Order of two Bloch levels at Z in a tetragonal lattice with space group P4/nmm

A particle in the infinite continuum has H = −∇² + V, with

V = C₁ + 1.5 C₂
C₁ = sin x sin z + sin y sin z
C₂ = sin x sin y cos z

The coordinates are the phases bᵢ·r of the cell's reciprocal basis, so ∇² = ∂x² + ∂y² + 0.75∂z², with energies in units of ħ²b₁²/2m. Reciprocal vectors G = (h, j, l) have integer entries, and |G|² = h² + j² + 0.75l².

At Bloch vector k = (0, 0, 1/2), sector A is even under (x, y, z) → (−x + π, y, z), (−y + π, −x + π, z) and (y + π, x + π, −z). Sector B is even under (−x + π, y, z) and (−y + π, −x + π, z), and odd under (x + π, y + π, −z). Bound their lowest levels, E_A and E_B, and Δ = E_B − E_A.

Bounds are rounded outwards (lower ones down, upper ones up). Percentages and bounds on Δ come from the printed numbers.

Term by term V ≥ −(1×2 + 1.5×1) = −3.5, and subdividing the cell proves V ≥ v = −2.51.

Sector A has symmetrized waves of kinetic energy 0.1875, 1.1875, 1.6875, …, of which ten are needed.

function | kinetic energy t | mean square
f₁ = cos(z/2) | 0.1875 | 1/2
f₂ = sin x sin(z/2) + sin y sin(z/2) | 1.1875 | 1/2
f₃ = cos(3z/2) | 1.6875 | 1/2
f₄ = sin x sin y cos(z/2) | 2.1875 | 1/8
f₅ = sin x sin(3z/2) + sin y sin(3z/2) | 2.6875 | 1/2
f₆ = sin x sin y cos(3z/2) | 3.6875 | 1/8
f₇ = cos 2x cos(z/2) + cos 2y cos(z/2) | 4.1875 | 1/2
f₈ = cos 2x sin y sin(z/2) + sin x cos 2y sin(z/2) | 5.1875 | 1/4
f₉ = cos 2x cos(3z/2) + cos 2y cos(3z/2) | 5.6875 | 1/2
f₁₀ = cos 2x sin y sin(3z/2) + sin x cos 2y sin(3z/2) | 6.6875 | 1/4

C₁f₁ = (1/2) f₂ + (1/2) f₅
C₂f₁ = (1/2) f₄ + (1/2) f₆
Vf₁ = 0.5 f₂ + 0.75 f₄ + 0.5 f₅ + 0.75 f₆
C₁f₂ = (1/2) f₁ − (1/2) f₃ + f₄ − f₆ − (1/4) f₇ + (1/4) f₉
C₂f₂ = −(1/4) f₂ + (1/4) f₅ + (1/4) f₈ − (1/4) f₁₀
Vf₂ = 0.5 f₁ − 0.375 f₂ − 0.5 f₃ + f₄ + 0.375 f₅ − f₆ − 0.25 f₇ + 0.375 f₈ + 0.25 f₉ − 0.375 f₁₀

So f₁ has energy θ = 0.1875, and squared couplings (after normalization) w₂ = 0.5² = 0.25, w₄ = 0.75²/4 = 0.140625, w₅ = 0.5² = 0.25 and w₆ = 0.75²/4 = 0.140625. Orthogonal to f₁ and f₂, H ≥ t + v ≥ 1.6875 − 2.51 = −0.8225. So E = −1.04 is a lower bound if the Schur complement of H − E on f₁ and f₂ is nonnegative. Each other function lowers that by at most the product of its couplings over t + v − E, which leaves 1/2 × [[a, b], [b, c]], with
a = 1.2275 − 0.140625/0.7175 − 0.25/1.2175 − 0.140625/2.2175 ≥ 0.762
c = 1.8525 − 0.25/0.2175 − 0.25/0.7175 − 0.140625/1.2175 − 0.25/2.2175 − 0.0625/2.7175 − 0.0703125/3.7175 − 0.0625/4.2175 − 0.0703125/5.2175 ≥ 0.056
|b| = |0.5 − 0.1875/0.7175 − 0.1875/1.2175 + 0.1875/2.2175| ≤ 0.17
As a > 0 and ac ≥ b², E_A ≥ −1.04. From above, f₁ + u f₂ has energy (0.1875 + u + 0.8125 u²)/(1 + u²), and u = −0.55 gives E_A ≤ −0.08.

Sector B starts at t = 0.1875, 1.1875, 1.6875, …, of which ten are needed.

function | t | mean square
g₁ = sin(z/2) | 0.1875 | 1/2
g₂ = sin x cos(z/2) + sin y cos(z/2) | 1.1875 | 1/2
g₃ = sin(3z/2) | 1.6875 | 1/2
g₄ = sin x sin y sin(z/2) | 2.1875 | 1/8
g₅ = sin x cos(3z/2) + sin y cos(3z/2) | 2.6875 | 1/2
g₆ = sin x sin y sin(3z/2) | 3.6875 | 1/8
g₇ = cos 2x sin(z/2) + cos 2y sin(z/2) | 4.1875 | 1/2
g₈ = cos 2x sin y cos(z/2) + sin x cos 2y cos(z/2) | 5.1875 | 1/4
g₉ = cos 2x sin(3z/2) + cos 2y sin(3z/2) | 5.6875 | 1/2
g₁₀ = cos 2x sin y cos(3z/2) + sin x cos 2y cos(3z/2) | 6.6875 | 1/4

C₁g₁ = (1/2) g₂ − (1/2) g₅
C₂g₁ = −(1/2) g₄ + (1/2) g₆
Vg₁ = 0.5 g₂ − 0.75 g₄ − 0.5 g₅ + 0.75 g₆
C₁g₂ = (1/2) g₁ + (1/2) g₃ + g₄ + g₆ − (1/4) g₇ − (1/4) g₉
C₂g₂ = (1/4) g₂ + (1/4) g₅ − (1/4) g₈ − (1/4) g₁₀
Vg₂ = 0.5 g₁ + 0.375 g₂ + 0.5 g₃ + g₄ + 0.375 g₅ + g₆ − 0.25 g₇ − 0.375 g₈ − 0.25 g₉ − 0.375 g₁₀

Here θ = 0.1875, and w₂ = 0.5² = 0.25, w₄ = 0.75²/4 = 0.140625, w₅ = 0.5² = 0.25 and w₆ = 0.75²/4 = 0.140625. Keeping g₁ and g₂, with E = −1.06 below 1.6875 − 2.51:
a = 1.2475 − 0.140625/0.7375 − 0.25/1.2375 − 0.140625/2.2375 ≥ 0.791
c = 2.6225 − 0.25/0.2375 − 0.25/0.7375 − 0.140625/1.2375 − 0.25/2.2375 − 0.0625/2.7375 − 0.0703125/3.7375 − 0.0625/4.2375 − 0.0703125/5.2375 ≥ 0.935
|b| = |0.5 + 0.1875/0.7375 + 0.1875/1.2375 − 0.1875/2.2375| ≤ 0.822
As a > 0 and ac ≥ b², E_B ≥ −1.06. From above, g₁ + u g₂ has energy (0.1875 + u + 1.5625 u²)/(1 + u²), and u = −0.33 gives E_B ≤ 0.03.

So far −0.98 ≤ Δ ≤ 1.07, which leaves the order open. Now let P project on a sector's n functions of least kinetic energy, listed above or not. Ritz's upper bound ignores the rest. Schur's lower bound keeps the couplings to them, but lowers V to −2.51 among them. Aronszajn's lowers W = V + 2.51 ≥ 0 to WP(PWP)⁻¹PW, and also bounds the second level, which Temple's inequality needs.

sector | n | Ritz (upper) | Schur | Aronszajn | Temple | (upper − best lower)/splitting | time
A | 1 | 0.19 | −1.51 | −1.39 | no bound | 3506% | 3 ms
A | 3 | −0.12 | −0.75 | −0.51 | no bound | 865% | 3 ms
A | 7 | −0.236 | −0.272 | −0.267 | −0.404 | 69% | 3 ms
A | 17 | −0.2565 | −0.2579 | −0.2579 | −0.2717 | 3.1% | 5 ms
A | 39 | −0.2576328 | −0.2576349 | −0.2576348 | −0.2576815 | 0.0044% | 5 ms
A | 86 | −0.25763460 | −0.25763461 | −0.25763461 | −0.25763462 | 2.2×10⁻⁵% | 11 ms
B | 1 | 0.19 | −1.51 | −1.39 | no bound | 3506% | 3 ms
B | 3 | 0.01 | −0.89 | −0.70 | no bound | 1575% | 3 ms
B | 7 | −0.286 | −0.312 | −0.309 | −0.361 | 51% | 3 ms
B | 17 | −0.3014 | −0.3031 | −0.3030 | −0.3100 | 3.6% | 3 ms
B | 39 | −0.3026979 | −0.3027006 | −0.3027005 | −0.3027298 | 0.0058% | 5 ms
B | 86 | −0.30270027 | −0.30270028 | −0.30270028 | −0.30270029 | 2.2×10⁻⁵% | 9 ms

Hence −0.04506568 ≤ Δ ≤ −0.04506566, and B is lower. Among all the levels at this k (uncertified), E_A is band 2 and E_B is band 1.

First-order perturbation theory gives Δ = 0, missing the splitting. Second order gives 0.1875 − 0.25/1 − 0.140625/2 − 0.25/2.5 − 0.140625/3.5 ≈ −0.273 for A, which is provably too low, by about 34% of |Δ|. For B it gives 0.1875 − 0.25/1 − 0.140625/2 − 0.25/2.5 − 0.140625/3.5 ≈ −0.273, which is provably too high, by about 66% of |Δ|.

Against E_A ≈ −0.2576, at n = 7 the Ritz value, −0.2368, is 0.0208 too high and the Schur bound, −0.2711, is 0.0135 too low. The omitted part of the state has mean kinetic energy 5.7 and mean potential −0.7 (uncertified), where the bound assumes −2.51. Giving every omitted function the least of their kinetic energies, 4.6875, makes the Schur bound −0.2873, which multiplies its error by 2.2. Using the floor −3.5 instead makes the Schur bound −0.2884, which multiplies its error by 2.3.